Two bosons and an impurity in a one-dimensional trap

Two identical bosons A of mass 1 and an atom B of mass 3 move on a continuous line, each in a harmonic trap with ħ = ω = 1. Pairs repel by gδ(x − x′), with g(AA) = 3 and g(AB) = 3. E is the third level of even parity of the internal motion, without the centre of mass's ½.

Bounds are rounded outwards (lower ones down, upper ones up). Gaps come from the printed numbers.

In mass-scaled coordinates this is a plane oscillator, where a pair of reduced mass μ makes a δ line of strength γ = g√μ: 3√(1/2) = 2.1213 for AA and 3√(3/4) = 2.5981 for AB. Each ordering fills a wedge of angle φ, with cos²φ = (1/2) × (3/4)/1² = 3/8 (52.24°) for AAB and cos²φ = (3/4) × (3/4)/3² = 1/16 (75.52°) for ABA. Free levels are 1, 3, 3, 5, 5, 5, 7, 7, …, and hard cores on all three pairs give 3 + 180°/75.52° in ABA, so 3 ≤ E ≤ 5.384.

In the free states with (2, 0) and (0, 2) quanta along and across AA, √π V = 2.1213 × [[1, 0], [0, 1/2]] + 2 × 2.5981 × [[43/128, 45/128], [45/128, 59/128]] ≈ [[3.867, 1.827], [1.827, 3.456]], with eigenvalues 1.823 and 5.500, so first order estimates 3 + 5.500/√π = 6.103, beyond even the hard-core value.

Weinstein weakens each line by letting it act on only n Hermite modes. With G their free resolvent, each negative eigenvalue of 1/γ + G(ε) is a level lifted above ε. Take ε = 4.07 and the mode exp(−x²/2), which leaves 3.57 for the motion across. On one line G = Γ(−1.535)/2Γ(−1.035) = 0.0411. Between lines √π G = Σⱼ C(2j, j) 4⁻ʲ cos²ʲφ/(2j + 1 − ε):
AA and AB: −1/3.07 − (3/16)/1.07 + (27/512)/0.93 + (135/8192)/2.93 + 0.00541/4.93 + …, so the whole series gives G = −0.2467
AB and the other AB: −1/3.07 − (1/32)/1.07 + (3/2048)/0.93 + 7.63×10⁻⁵/2.93 + 4.17×10⁻⁶/4.93 + …, so G = −0.1993.
On AA and the normalized sum of the AB modes (whose coupling to AA gains √2), 1/γ + G = [[0.4714 + 0.0411, −0.3489], [−0.3489, 0.3849 + 0.0411 − 0.1993]], with eigenvalues −0.0074 and 0.747. Of three free levels under 4.07, two can stay, so E ≥ 4.07. At 4.12, [[0.542, −0.336], [−0.336, 0.260]] lifts zero of three, too few.

Rayleigh–Ritz with polynomials in each wedge's polar coordinates gives upper bounds. Gaps are relative to the shift from 3, about 1.62.
n | trial functions | lower | upper | gap | time
1 | hard cores | 4.07 | 5.39 | 81% | 60 ms
2 | 15 | 4.19 | 5.11 | 57% | 70 ms
4 | 45 | 4.591 | 4.617 | 1.6% | 80 ms
8 | 91 | 4.6121 | 4.6169 | 0.30% | 0.11 s
16 | 191 | 4.6156 | 4.6169 | 0.080% | 0.20 s
32 | 305 | 4.61646 | 4.61683 | 0.023% | 0.44 s
So 4.61646 ≤ E ≤ 4.61683. Eight modes give 4.134 without AA (whose trial ⟨V⟩ is 0.170) and 3.599 without AB (whose trial ⟨V⟩ is 0.532).

The same methods enclose the other low levels of this symmetry.
level | free | bounds (lower at n = 8) | all cores hard
lowest | 1 | [2.7506, 2.7521] | 1 + 180°/75.52° ≈ 3.383 in ABA
second | 3 | [3.56165, 3.56176] | 1 + 180°/52.24° ≈ 4.446 in AAB
fourth | 5 | [5.50245, 5.50270] | 3 + 180°/52.24° ≈ 6.446 in AAB
fifth | 5 | [6.364667, 6.364673] | 5 + 180°/75.52° ≈ 7.383 in ABA
sixth | 5 | [6.500, 6.511] | 1 + 360°/52.24° ≈ 7.891 in AAB

Scaling all couplings:
g(AA), g(AB) | lower at n = 16 | upper
0.3, 0.3 | 3.290290 | 3.290319
1.5, 1.5 | 4.10060 | 4.10143
6, 6 | 5.00850 | 5.00926
30, 30 | 5.31571 | 5.31590